Moment bounds for ions of spin 1/2 and 1 joined by two ligands at 105°

The cluster has seven orbitals and 11 electrons, with model parameters in eV:
- ion A: orbital d₁ at ε = −2; U = 5
- ligands L and M: orbitals x and y at ε = −6; U = 3, J = 0.6
- ion B: orbitals d₁ and d₂ at ε = −5.4; U = 5, J = 0.8
Each atom has Σ εᵢnᵢ + U Σ nᵢ↑nᵢ↓, plus Kanamori's (U − 5J/2)nᵢnⱼ − 2J Sᵢ·Sⱼ + J(c†ᵢ↑c†ᵢ↓cⱼ↓cⱼ↑ + h.c.) for each pair of its orbitals. The hopping −t Σσ (c†ᵢσ cⱼσ + h.c.) has t = 0.79 for A(d₁)–L(x) and A(d₁)–M(x); t = −0.79 for B(d₁)–L(x) and B(d₁)–M(x); t = 0.61 for A(d₁)–L(y), B(d₁)–L(y), A(d₁)–M(y) and B(d₁)–M(y).

E(S) is this finite model's lowest energy with total spin S, measured from −34.2 eV, the rounded minimum without hopping. Do high-degree operators on single atoms or bilinears between atoms give the better lower bound?

Bounds are rounded outwards (lower ones down, upper ones up). Gaps and percentages come from the printed numbers, and those marked ≤ are rounded up.

Writing n(s) for n electrons with spin s, the interacting atoms have these lowest energies at and near their fillings:
- A: 0(0) at 0; 1(1/2) at −2; 2(0) at 1
- L and M: 2(0) at −9.6; 2(1) at −10.8; 3(1/2) at −12; 4(0) at −12
- B: 1(1/2) at −5.4; 2(0) at −6.6; 2(1) at −8.2; 3(1/2) at −5.2

Without hopping, a lowest state has 1(1/2) on A, 4(0) on L, 4(0) on M and 2(1) on B, at −2 − 12 − 12 − 8.2. With it, numerical eigenvectors give E(1/2) ≤ −1.11884 and E(3/2) ≤ −1.10319. For certified lower bounds we minimize ⟨H⟩ over symmetric moments that make ⟨X†Y⟩ positive semidefinite for X and Y in one list for the whole cluster, in a state annihilated by Σnᵢ − 11, by the total Sᶻ − S and S⁺, and by operators that lead to an impossible sector. The list always has 1, c, c† and the bilinears within each atom.

One route adds the bilinears between atoms, which gives the D, Q and G conditions. The other makes each interacting atom's density matrix positive, and adds the spin-½ parts of its cubic operators c†cc and quintic ones c†c†ccc, with adjoints, in which just one orbital, a hopping one, appears an odd number of times. For example, with L's orbitals numbered in order, the commutator of c₁↑ with that atom's energy is −6c₁↑ + 3n₁↓c₁↑ + 1.2n₂↑c₁↑ + 1.8n₂↓c₁↑ − 0.6S⁻₂c₁↓ + 0.6c†₁↓c₂↓c₂↑. Spin dressing adds Sᶻc↑ + S⁻c↓, with an ion's spin and another atom's hopping electron.

constraints | moments for each S | seconds | E(1/2) ≥ | E(3/2) ≥ | gap/|E(1/2)|
atomic density matrices | 179, 179 | 0.5 | −1.528 | −1.1122 | 37%
those + cubic | 433, 433 | 2.4 | −1.238 | −1.10333 | 11%
those + cubic + quintic | 937, 937 | 12 | −1.222 | −1.10333 | 9.2%
DQG | 595, 595 | 4.9 | −1.11889 | −1.10320 | ≤0.01%
DQG + atomic density matrices | 607, 607 | 12 | −1.11889 | −1.10320 | ≤0.01%
both routes | 1271, 1271 | 62 | −1.11886 | −1.10320 | ≤0.01%
both + spin dressing | 1621, 1621 | 92 | −1.11886 | −1.10320 | ≤0.01%

For the doublet, which hopping takes down to −1.12 eV, DQG ends within 0.05 meV, while the atomic route leaves 103.16 meV. The trial states put the quartet 15.65 meV above the doublet, and the table proves at least 15.64 meV. These are some uncertified optimal moments for S = 1/2, each rounded on its own, where a hop is Σσ (c†c + h.c.).

mean of | first row | with cubic | DQG | last row | trial state, symmetrized
electrons in A(d₁) | 1.000 | 1.062 | 1.133 | 1.133 | 1.133
electrons in L(x) | 1.810 | 1.886 | 1.909 | 1.909 | 1.909
electrons in L(y) | 1.969 | 1.939 | 1.958 | 1.958 | 1.958
electrons in B(d₁) | 1.000 | 1.077 | 1.134 | 1.134 | 1.134
electrons in B(d₂) | 1.442 | 1.212 | 1.000 | 1.000 | 1.000
spin squared on A | 0.750 | 0.702 | 0.649 | 0.649 | 0.649
spin squared on B | 1.448 | 1.630 | 1.830 | 1.830 | 1.830
hop A(d₁)–L(x) | 0.784 | 0.490 | 0.419 | 0.419 | 0.419
hop A(d₁)–L(y) | 0.154 | 0.329 | 0.255 | 0.255 | 0.255
hop L(x)–B(d₁) | −0.784 | −0.472 | −0.418 | −0.418 | −0.418
hop L(y)–B(d₁) | 0.154 | 0.315 | 0.254 | 0.254 | 0.254
spin product of A and B | −0.602 | −0.687 | −0.804 | −0.804 | −0.804

Scaling every hopping changes the comparison as follows.

S | factor | E(S) ≤ | with cubic | gap | DQG | gap
1/2 | 0.25 | −0.081848 | −0.08254 | 0.85% | −0.081850 | ≤0.01%
1/2 | 0.5 | −0.31495 | −0.3261 | 3.5% | −0.31496 | ≤0.01%
1/2 | 2 | −3.67052 | −4.096 | 12% | −3.67118 | 0.018%
1/2 | 4 | −11.64099 | −11.788 | 1.3% | −11.64113 | ≤0.01%
3/2 | 0.25 | −0.081748 | −0.081749 | ≤0.01% | −0.081749 | ≤0.01%
3/2 | 0.5 | −0.31354 | −0.31359 | ≤0.02% | −0.31355 | ≤0.01%
3/2 | 2 | −3.32594 | −3.32664 | ≤0.03% | −3.32595 | ≤0.01%
3/2 | 4 | −8.52521 | −8.5264 | 0.014% | −8.52522 | ≤0.01%